The spinless Salpeter equation for two quarks of mass 0.25 GeV in the Cornell potential

In the continuum in three dimensions (ħ = c = 1, r in GeV⁻¹), H = 2√(p² + 0.0625) + V(r), with V = −0.25/r + 0.15r. Bound the lowest level E for ℓ = 0, 1 and 2. Gaps are relative to the kinetic energy, without the rest mass.

Bounds are rounded outwards (lower ones down, upper ones up). Gaps and other percentages come from the printed numbers.

Two local substitutes for the root give lower bounds. One is Herbst's inequality, which in the sector ℓ is |p| ≥ C/r with C = 2Γ(ℓ/2 + 1)²/Γ(ℓ/2 + ½)². It's applied after √(p² + 0.0625) ≥ s|p| + 0.25√(1 − s²) for any s in [0, 1]. The other uses that the square root is operator monotone: for any φ(r), 0.0625 + p² ≥ M = 0.0625 + φ′ + (2ℓ + 2)φ/r − φ², so H ≥ V + 2√M if M ≥ 0. From above, the root lies below each tangent (0.0625 + p² + μ²)/(2μ), which gives a Schrödinger operator, and Ritz's method can take it exactly in momentum space. All bounds are proved in interval arithmetic. Brackets show the gap to the best bound on the other side.

For ℓ = 0, where the kinetic energy is about 0.412 (uncertified):
- With C = 2/π and s = 0.76, V + 1.52C/r ≥ 0.6561, with its minimum at r ≈ 2.2, and the mass adds about 0.3250, so E ≥ 0.981 (82%).
- φ = 0.5/r gives M = 0.25/r² + 0.0625 and E ≥ 0.878 (107%), tightest at r ≈ 1.8.
- φ = 0.06/r + 0.172r e^(−0.2r) gives M = 0.0564/r² + 0.0625 + 0.49536e^(−0.2r) − 0.0344r e^(−0.2r) − 0.029584r²e^(−0.4r) and E ≥ 1.261 (14%), tightest at r ≈ 0.58 and 3.9.
- φ = 0.09/r + 0.107r e^(−0.2r) + 0.05r e^(−0.1r) gives M = 0.0819/r² + 0.0625 + 0.141e^(−0.1r) − 0.005r e^(−0.1r) + 0.30174e^(−0.2r) − 0.0214r e^(−0.2r) − 0.0025r²e^(−0.2r) − 0.0107r²e^(−0.3r) − 0.011449r²e^(−0.4r) and E ≥ 1.283 (8.8%), tightest at r ≈ 0.96 and 4.2.
- The best φ solves a Klein–Gordon problem: a validated node count shows 0.0625 + p² ≥ max(1.297 − V, 0)²/4, so E ≥ 1.297 (5.4%).
- The nonrelativistic tangent μ = 0.25 adds 0.5 to the level of p²/0.25 + V, at most 0.9765, so E ≤ 1.477 (44%).
- The tangent μ = 0.46 adds about 0.5959 to the level of p²/0.46 + V, at most 0.7668, so E ≤ 1.363 (16%).
- The radial function e^(−0.44r) has ⟨V⟩ = 883/2200 ≈ 0.4014 and ⟨p²⟩ = 0.1936, so Jensen's inequality would put its kinetic term below 1.0122. Its momentum density, ∝ p²/(p² + 0.1936)⁴, gives about 0.9279, so E ≤ 1.330 (8.0%).
- Polynomials of 4, 6 and 8 terms times e^(−0.8r) give E ≤ 1.31948, 1.31944 and 1.31943 (1.1 s).
So 1.297 ≤ E ≤ 1.31943, a gap of 5.4%. The last Ritz step gained under 0.1% of that.

For ℓ = 1, where the kinetic energy is about 0.552 (uncertified):
- With C = π/2 and s = 0.85, V + 1.7C/r ≥ 1.205, with its minimum at r ≈ 4.0, and the mass adds about 0.2634, so E ≥ 1.468 (47%).
- φ = 1.5/r gives M = 2.25/r² + 0.0625 and E ≥ 1.438 (52%), tightest at r ≈ 3.9.
- φ = 0.3/r + 0.11r e^(−0.1r) gives M = 0.81/r² + 0.0625 + 0.484e^(−0.1r) − 0.011r e^(−0.1r) − 0.0121r²e^(−0.2r) and E ≥ 1.668 (11%), tightest at r ≈ 3.5.
- φ = 0.06/r + 0.1762r e^(−0.1r) − 0.0324r e^(−0.05r) gives M = 0.1764/r² + 0.0625 − 0.158112e^(−0.05r) + 0.00162r e^(−0.05r) + 0.859856e^(−0.1r) − 0.01762r e^(−0.1r) − 0.00104976r²e^(−0.1r) + 0.01141776r²e^(−0.15r) − 0.03104644r²e^(−0.2r) and E ≥ 1.707 (3.7%), tightest at r ≈ 1.6 and 5.3.
- The best φ gives E ≥ 1.714 (2.4%).
- The nonrelativistic tangent μ = 0.25 adds 0.5 to the level of p²/0.25 + V, at most 1.4632, so E ≤ 1.964 (45%).
- The tangent μ = 0.53 adds about 0.6479 to the level of p²/0.53 + V, at most 1.1168, so E ≤ 1.765 (9.2%).
- The radial function r e^(−0.51r) has ⟨V⟩ = 9133/13600 ≈ 0.6715 and ⟨p²⟩ = 0.2601, so Jensen's inequality would put its kinetic term below 1.1360. Its momentum density, ∝ p⁴/(p² + 0.2601)⁶, gives about 1.0680, so E ≤ 1.740 (4.7%).
- Polynomials of 4, 6 and 8 terms times r e^(−0.8r) give E ≤ 1.72733, 1.72732 and 1.72732 (1.1 s).
So 1.714 ≤ E ≤ 1.72732, a gap of 2.4%. The last Ritz step gained under 0.1% of that.

For ℓ = 2, where the kinetic energy is about 0.682 (uncertified):
- With C = 8/π and s = 0.89, V + 1.78C/r ≥ 1.603, with its minimum at r ≈ 5.3, and the mass adds about 0.22798, so E ≥ 1.830 (32%).
- φ = 2.5/r gives M = 6.25/r² + 0.0625 and E ≥ 1.815 (34%), tightest at r ≈ 5.3.
- φ = 0.05/r + 0.144r e^(−0.1r) gives M = 0.2475/r² + 0.0625 + 0.9936e^(−0.1r) − 0.0144r e^(−0.1r) − 0.020736r²e^(−0.2r) and E ≥ 2.027 (3.1%), tightest at r ≈ 2.0 and 5.3.
- φ = 0.2/r + 0.19r e^(−0.1r) − 0.173r/√(4 + r²) gives M = 0.96/r² + 0.0625 + 1.254e^(−0.1r) − 0.019r e^(−0.1r) − 0.0361r²e^(−0.2r) − 1.1418/√(4 + r²) + 0.06574r²e^(−0.1r)/√(4 + r²) − 0.029929r²/(4 + r²) + 0.173r²/(4 + r²)^(3/2) and E ≥ 2.033 (2.2%), tightest at r ≈ 3.0 and 6.8.
- The best φ gives E ≥ 2.0393 (1.3%).
- The nonrelativistic tangent μ = 0.25 adds 0.5 to the level of p²/0.25 + V, at most 1.87120, so E ≤ 2.3712 (49%).
- The tangent μ = 0.59 adds about 0.69593 to the level of p²/0.59 + V, at most 1.38638, so E ≤ 2.0824 (6.3%).
- The radial function r² e^(−0.57r) has ⟨V⟩ = 6639/7600 ≈ 0.873553 and ⟨p²⟩ = 0.3249, so Jensen's inequality would put its kinetic term below 1.24483. Its momentum density, ∝ p⁶/(p² + 0.3249)⁸, gives about 1.185853, so E ≤ 2.0595 (3.0%).
- Polynomials of 4, 6 and 8 terms times r² e^(−0.8r) give E ≤ 2.047853, 2.047827 and 2.047826 (1.2 s).
So 2.0393 ≤ E ≤ 2.047826, a gap of 1.3%. The last Ritz step gained under 0.1% of that.

The step from ℓ = 0 to ℓ = 1 is therefore between 0.394 and 0.431 GeV.